Cutting an acyclic C₁₁H₁₃ radical into fragments: lower bounds in the Hubbard model

The molecule is C₁₁H₁₃, with the SMILES [CH2]C=CC(C=C)=CC(=C)C=C. Its 11 carbons, numbered in that order, have one π orbital each, and the 10 bonds are 1–2–3–4–5–6, 7–8–9, 10–11, 4–7 and 8–10. The Hamiltonian is H = −t Σ hᵢⱼ + U Σ nᵢ↑nᵢ↓, where hᵢⱼ = Σσ (c†ᵢσ cⱼσ + h.c.) hops along a bond. Here t = 1 and U = 8, so energies are in units of t.

We bound E₀, the lowest energy of this finite lattice model with 11 π electrons, using interacting pieces of at most five atoms.

Bounds are rounded outwards (lower ones down, upper ones up, after a tiny safety margin that can shift even round values). Gaps and percentages come from the printed numbers.

From above, the best determinant found gives −2.457 and a Lanczos vector of spin 1/2 over 213,444 determinants gives E₀ ≤ −3.334, with a hopping energy of −6.31. For a lower bound, put xᵢ = nᵢ − 1 and qᵢ = xᵢ²/2. Since Σxᵢ = 0, the on-site terms equal 8Σqᵢ. If H is cut into pieces, E₀ is at least the sum of their lowest eigenvalues, each taken over all electron numbers N and spins S (Anderson's bound).

Start with the stars (an atom and its neighbours). A piece that lies inside a larger one is dropped. Each term is shared equally among those of the seven pieces that contain it. Like pieces share a row.

piece | how many | N, S | energy ≥
−h₁₂ − (1/2)h₂₃ + 8q₁ + 4q₂ + (8/3)q₃ | 2 | 3, 1/2 | −0.6995
−(1/2)(h₂₃ + h₃₄) + 4q₂ + (8/3)q₃ + 2q₄ | 1 | 3, 1/2 | −0.4887
−(1/2)(h₃₄ + h₄₅ + h₄₇) + (8/3)(q₃ + q₇) + 2q₄ + 4q₅ | 1 | 4, 1 | −0.6822
−(1/2)h₄₅ − h₅₆ + 2q₄ + 4q₅ + 8q₆ | 1 | 3, 1/2 | −0.7116
−(1/2)(h₄₇ + h₇₈) + 2q₄ + (8/3)(q₇ + q₈) | 1 | 3, 1/2 | −0.5282
−(1/2)(h₇₈ + h₈,₁₀) − h₈₉ + (8/3)(q₇ + q₈) + 8q₉ + 4q₁₀ | 1 | 4, 1 | −0.8789

So E₀ ≥ −2×0.6995 − 0.4887 − 0.6822 − 0.7116 − 0.5282 − 0.8789 = −4.6886. The pieces' ground states disagree: ⟨h₇₈⟩ is 0.59 in {7, 8, 9, 10} but 0.85 in {4, 7, 8} (the trial state has 0.52), and ⟨q₄⟩ is 0.020 in {4, 5, 6} but 0.094 in {3, 4, 5, 7} (the trial state has 0.048). Moving a little of a term to the piece where it contributes the higher energy raises the sum.

The next table tunes the shares, then adds a free-electron piece that spans the whole graph (its minimum is −Σ|one-electron levels|), and then lets overlapping pieces trade terms Sᵢ·Sⱼ, xᵢxⱼ and longer hops that cancel in the sum.

pieces | how many | atoms in each | equal | tuned | free piece | trades | gap/hopping energy | seconds
bonds | 10 | 2 | −7.996 | −7.733 | −7.457 | −7.457 | 65% | 0.7
stars | 7 | 3–4 | −4.689 | −3.751 | −3.751 | −3.668 | 5.3% | 1
connected triples | 11 | 3 | −5.102 | −4.186 | −4.186 | −4.113 | 12% | 1.2
connected sets of four | 13 | 4 | −4.957 | −3.677 | −3.677 | −3.543 | 3.3% | 5.8
bonds with all their neighbours | 6 | 4–5 | −4.490 | −3.534 | −3.534 | −3.460 | 2.0% | 5.5

For the bonds with all their neighbours, the three steps remove 83%, 0% and 6% of the equal shares' gap.

Here is a whole certificate on the bonds with all their neighbours, with the shares from the column “tuned” rounded. A piece's slack is its mean in the trial state less its bound.

piece | copies | N, S | energy ≥ | slack
−(h₁₂ + h₂₃) − 0.4h₃₄ + 8(q₁ + q₂) + 7q₃ − 0.2q₄ | 1 | 4, 0 | −0.877 | 0.047
0.05(q₃ + q₄) | 1 | 2, 0 or 2, 1 | −0.001 | 0.005
−0.3(h₃₄ + h₄₇) − 0.8h₄₅ − h₅₆ + 0.4(q₃ + q₇) + 4.55q₄ + 7.8q₅ + 8q₆ | 1 | 5, 1/2 | −0.855 | 0.042
−0.3h₃₄ − 0.2(h₄₅ + h₇₈) − 0.5h₄₇ + 0.55q₃ + 3.7q₄ + 0.2q₅ + 3.6q₇ − 0.05q₈ | 1 | 5, 1/2 | −0.428 | 0.071
−0.2(h₄₇ + h₈,₁₀) − 0.45(h₇₈ + h₈₉) − 0.1q₄ + 4.05q₇ + 3.3q₈ + 3.85q₉ + 0.15q₁₀ | 1 | 4, 1 or 6, 1 | −0.424 | 0.037
−0.35h₇₈ − 0.55h₈₉ − 0.8h₈,₁₀ − h₁₀,₁₁ − 0.05q₇ + 4.75q₈ + 4.15q₉ + 7.85q₁₀ + 8q₁₁ | 1 | 5, 1/2 | −0.964 | 0.012

So E₀ ≥ −0.877 − 0.001 − 0.855 − 0.428 − 0.424 − 0.964 = −3.549. The slacks add up to 0.214, which is this certificate's gap up to rounding, and 33% of that lies in the piece on {3, 4, 5, 7, 8}. The best entry in the table of all the cuts gives −3.460 ≤ E₀ ≤ −3.334.